Bounds on ground-state correlations in the infinite-U Hubbard model on the kagome lattice at n = 2/3

Spin-½ electrons move on an infinite two-dimensional lattice with sites A, B and C in each cell, and the operators c are projected so that no site is doubly occupied. Each cell's bonds, with the far end's cell offset in brackets, are A–B, A–C, B–C, B–A(1,0), C–A(0,1), B–C(1,−1). Each site has four bonds.

  H = −Σ_bonds t T_ij,

with T_ij = Σ_σ (c†_iσ c_jσ + h.c.) and n_i = n_i↑ + n_i↓. Here t = −1. There are n = 2/3 electrons per site, or 2 per cell, and e is the ground-state energy per site. What can be proved about ⟨S(A00)·S(B00)⟩ and ⟨T(A00,B00)⟩, with S_i the spin at i, and about other local means, in any ground state averaged over the translations and point symmetries of H? Sites are named by position, so B10 is site B of cell (1,0).

Bounds and proved ranges are rounded outwards (lower ends down, upper ends up), and a tiny safety margin can shift even round values. Percentages and ratios come from the printed numbers.

Averaging also over spin rotations changes none of the means bounded here. The state's expectation values (moments) have the given density, and obey four more kinds of constraint. Minimizing and maximizing a mean over all symmetric moments that do so is a semidefinite program, whose dual certifies the range.

Positivity: ⟨O†O⟩ ≥ 0 for every O on one bond, and for all linear combinations of the following. Operators are taken from windows: those of radius 0 to 3, counted in bonds, around the sites A00 B00 C00 A01 hold 4, 11, 24 and 41 sites. The largest supplies c_i. That of radius 1 supplies S_i; n_i; c†_i c_j; c_i c_j; ñ_i c_j; S_i c_j. Here a pair i, j is a bond; ñ_i = n_i − 2/3. Adjoints and all spin components are included. Positivity is also imposed for all O on the sites A01 B01 C01 C10 A11. These involve 752 moments and give e ≥ −0.8961.

Energy: a ground state lies below every trial state. Uncorrelated sites, filled at random, have energy 0. A Fermi sea with one fixed spin direction on each site (a net spin of 0.33 per site) gives e ≤ −0.8581. Separate strips holding 8/9 of the bonds, in matrix-product states of bond dimension 50, give e ≤ −0.8056. So the moments' energy is held below −0.8581.

Stationarity: ⟨[H, O]⟩ = 0 for every number-conserving O. A search among O of low degree gave eight independent equations with no new moments.

Stability: the state is a ground state of H − μN for some chemical potential μ, so ⟨O†[H − μN, O]⟩ ≥ 0. This is imposed for linear combinations of one-site operators from the window of radius 1. Since μ is unknown, they have to conserve N. For Hermitian O it is the sum rule ⟨[O, [H, O]]⟩ ≥ 0:
  O = n(A00) gives −4⟨T(A00,B00)⟩ ≥ 0.

The table has the proved ranges as constraints are added, and then as some are weakened again.
constraints | ⟨S(A00)·S(B00)⟩ | ⟨T(A00,B00)⟩ | seconds
single bonds and energy | −0.340 to 0.114 | −0.6667 to −0.4290 | <0.1
positivity and energy | −0.037 to 0.106 | −0.4481 to −0.4290 | 3
+ stationarity | −0.037 to 0.105 | −0.4481 to −0.4290 | 4
+ stability | −0.037 to 0.105 | −0.4481 to −0.4290 | 4
no energy ceiling | −0.172 to 0.167 | −0.4481 to 0.0001 | 3
no energy ceiling and no stability | −0.172 to 0.167 | −0.4481 to 0.4606 | 3
For ⟨S(A00)·S(B00)⟩, stationarity narrows the range hardly at all. With no ceiling it is 2.4 times as wide. For ⟨T(A00,B00)⟩, stationarity leaves the range as it is. With no ceiling it is 23 times as wide, and there stability cuts 51% of the range.

With all constraints, the proved ranges are these, beside uncertified values.
mean | bonds apart | proved range | best trial state
⟨T(A00,B00)⟩ | 1 | −0.4481 to −0.4290 | −0.4291
⟨T(B00,A01)⟩ | 2 | −0.155 to 0.211 | −0.028
⟨T(A00,A01)⟩ | 2 | −0.164 to 0.233 | −0.068
⟨S(A00)·S(B00)⟩ | 1 | −0.037 to 0.105 | 0.100
⟨S(B00)·S(A01)⟩ | 2 | −0.195 to 0.123 | 0.111
⟨S(A00)·S(A01)⟩ | 2 | −0.279 to 0.123 | 0.111
⟨n(A00) n(B00)⟩ | 1 | 0.382 to 0.421 | 0.398
⟨n(A00) n(A01)⟩ | 2 | 0.394 to 0.496 | 0.443
⟨n(B00) n(A01)⟩ | 2 | 0.400 to 0.496 | 0.444

The sign of the spin correlation is left open for ⟨S(A00)·S(B00)⟩, ⟨S(B00)·S(A01)⟩ and ⟨S(A00)·S(A01)⟩. The energy itself is known to 4.4% of the 0.8581 gained over the uncorrelated sites: −0.8961 ≤ e ≤ −0.8581.